Lower bounds from smaller clusters, for t K⁺ d̄ p̄

Four point charges move in continuous three-dimensional space, with H = Σ pᵢ²/2mᵢ + Σᵢ<ⱼ qᵢqⱼ/rᵢⱼ and ħ = 1. Particles 1 to 4 are t, d̄, p̄, K⁺, with charges +1, −1, −1, +1 and masses 26.58, 17.75, 8.88, 4.672 in muon masses, so that energies are in muonic hartree. Only Coulomb forces act, and nothing decays. E is the bottom of the spectrum, at zero total momentum. Labels such as 12 name groups of particles. Bound E by splitting H.

Bounds are rounded outwards (lower ones down, upper ones up), with the hydrogen molecules' inverse masses and each ν in the sums over pairs rounded down. Gaps, and percentages of them, come from the printed numbers.

If H is split into pieces, E is at least the sum of their ground energies. An attraction −g/r with kinetic energy νk²/2, where the momentum k is conjugate to the separation, has the ground energy −g²/(2ν). An isolated pair has ν = 1/mᵢ + 1/mⱼ:
attracting pairs | g | ν | energy alone
12 | 1 | 1/26.58 + 1/17.75 | −5.321
13 | 1 | 1/26.58 + 1/8.88 | −3.328
24 | 1 | 1/17.75 + 1/4.672 | −1.849
34 | 1 | 1/8.88 + 1/4.672 | −1.531

Drop the repulsions (14, 23) and divide each particle's kinetic energy equally among its attractions. Rounded down, the pairs get ν₁₂ = 0.04698; ν₁₃ = 0.07511; ν₂₄ = 0.1351; ν₃₄ = 0.1633, so E ≥ −½[1/0.04698 + 1/0.07511 + 1/0.1351 + 1/0.1633] ≥ −24.063. Better, particle 1 gives all to 12; 2 gives all to 12; 3 gives 0.97 to 13 and 0.03 to 34; 4 gives 0.51 to 24 and 0.49 to 34. Then ν₁₂ = 0.09396; ν₁₃ = 0.1092; ν₂₄ = 0.1091; ν₃₄ = 0.1082, and E ≥ −½[1/0.09396 + 1/0.1092 + 1/0.1091 + 1/0.1082] ≥ −19.105.

At zero total momentum p₁ can be eliminated, and any combination Σcₙpₙ with cⱼ − cᵢ = 1 (and c₁ = 0) is conjugate to the separation of i and j. A semidefinite program picks
k₁₂ = p₂ + 0.288p₃ + 0.505p₄, ν₁₂ = 0.0877
k₁₃ = 0.144p₂ + p₃ + 0.365p₄, ν₁₃ = 0.124
k₂₄ = −0.136p₂ + 0.121p₃ + 0.864p₄, ν₂₄ = 0.1675
k₃₄ = 0.052p₂ − 0.302p₃ + 0.698p₄, ν₃₄ = 0.1797
To three decimals, Σνk² is 0.094p₂² + 0.15p₃² + 0.251p₄² + 0.075p₂·p₃ + 0.075p₂·p₄ + 0.075p₃·p₄, and twice the kinetic energy is 0.094p₂² + 0.15p₃² + 0.252p₄² + 0.075p₂·p₃ + 0.075p₂·p₄ + 0.075p₃·p₄. Unrounded, the latter minus the former is positive semidefinite. So E ≥ −½[1/0.0877 + 1/0.124 + 1/0.1675 + 1/0.1797] ≥ −15.502.

A triple can also keep part of a repulsion. Each takes a positive part of the kinetic form, which fixes its three ν (rounded here, with their shares of the isolated values; the rest of each is spent in triples that lack that pair). Its energy is at least inf (hφ)/φ for its Hamiltonian h and any φ > 0 (Barta). Here log φ is a polynomial of 255 terms in compactified distances, and Bernstein expansions verify the infimum. With optimized shares:
123: potential −0.57/r₁₂ − 0.75/r₁₃ + 0.74/r₂₃, with ν₁₂ = 0.05213 (55%), ν₁₃ = 0.08955 (60%), ν₂₃ = 0.04668 (28%). Its pair 13 alone would have −3.141, and the triple is above −3.1773.
124: potential −0.43/r₁₂ − 0.71/r₂₄ + 0.68/r₁₄, with ν₁₂ = 0.04158 (44%), ν₂₄ = 0.11115 (41%), ν₁₄ = 0.03221 (13%). Its pair 24 alone would have −2.268, and the triple is above −2.2865.
134: potential −0.25/r₁₃ − 0.52/r₃₄ + 0.32/r₁₄, with ν₁₃ = 0.05442 (36%), ν₃₄ = 0.14466 (44%), ν₁₄ = 0.03112 (12%). Its pair 34 alone would have −0.9346, and the triple is above −0.9411.
234: potential −0.29/r₂₄ − 0.48/r₃₄ + 0.26/r₂₃, with ν₂₄ = 0.1186 (44%), ν₃₄ = 0.1569 (48%), ν₂₃ = 0.0042 (2.5%). Its pair 34 alone would have −0.7342, and the triple is above −0.8349.
So E ≥ −3.1773 − 2.2865 − 0.9411 − 0.8349 ≥ −7.240.

Alternatively, keep all six forces. At each distance R of its nuclei, a hydrogen molecule's electrons lie above the clamped curve W(R), which includes 1/R and is bounded below separately. Let −ε(s) be the resulting lower bound on the nuclear motion sk²/2 + W, so that ε(0) = 1.1746. Let 2 and 3 play the molecule's electrons, with an inverse mass of at least a = 0.05633, and keep only the relative motion of 1 and 4, whose inverse masses, rounded down, add up to ν = 0.25162. Scaling gives s = ν/a ≥ 4.4, and E ≥ −ε/a = −1.0118/0.05633 ≥ −17.963. Better, give a share θ of the whole potential to this molecule, with a = 0.05633, and the rest to a second, of opposite charges, in which 1 and 4 play the electrons, with inverse mass b = 0.03762. What is left lets the nuclei vibrate with s = (0.25162 − 2b)/a ≥ 3.1 and (0.16893 − 2a)/b ≥ 1.4. So E ≥ −1.0118θ²/a − 1.0118(1 − θ)²/b, whose maximum, near θ = 0.600, is at least −10.770. The value ε = 1.0118 isn't set by the well, but is all that is proved about W beyond R = 170.

From above, the separately calculated fragments 12 + 34 give E ≤ −6.852, which 200 correlated Gaussians don't improve. Relative to that energy:
pieces | E ≥ | gap | seconds
pairs, equal shares | −24.063 | 251% | –
pairs, tuned shares | −19.105 | 179% | –
pairs, mixed momenta | −15.502 | 126% | 0.03
triples | −7.240 | 5.7% | 79
one hydrogen molecule | −17.963 | 162% | –
two hydrogen molecules | −10.770 | 57% | –
Thus −7.240 ≤ E ≤ −6.852, from the row for triples. Triples close 96% of the gap that pairs leave.

The rest is uncertified. The triples' own trial energies add up to −7.174, so up to about 17% of their gap comes from bounding them, and the rest from the splitting. With the repulsions dropped, the best triples would give about −15.2. The last column is the loss, relative to |E|, of the best splitting without that triple and its copies.
triple | loss without it
123 | 34%
124 | 20%
134 | 8.7%
234 | 8.3%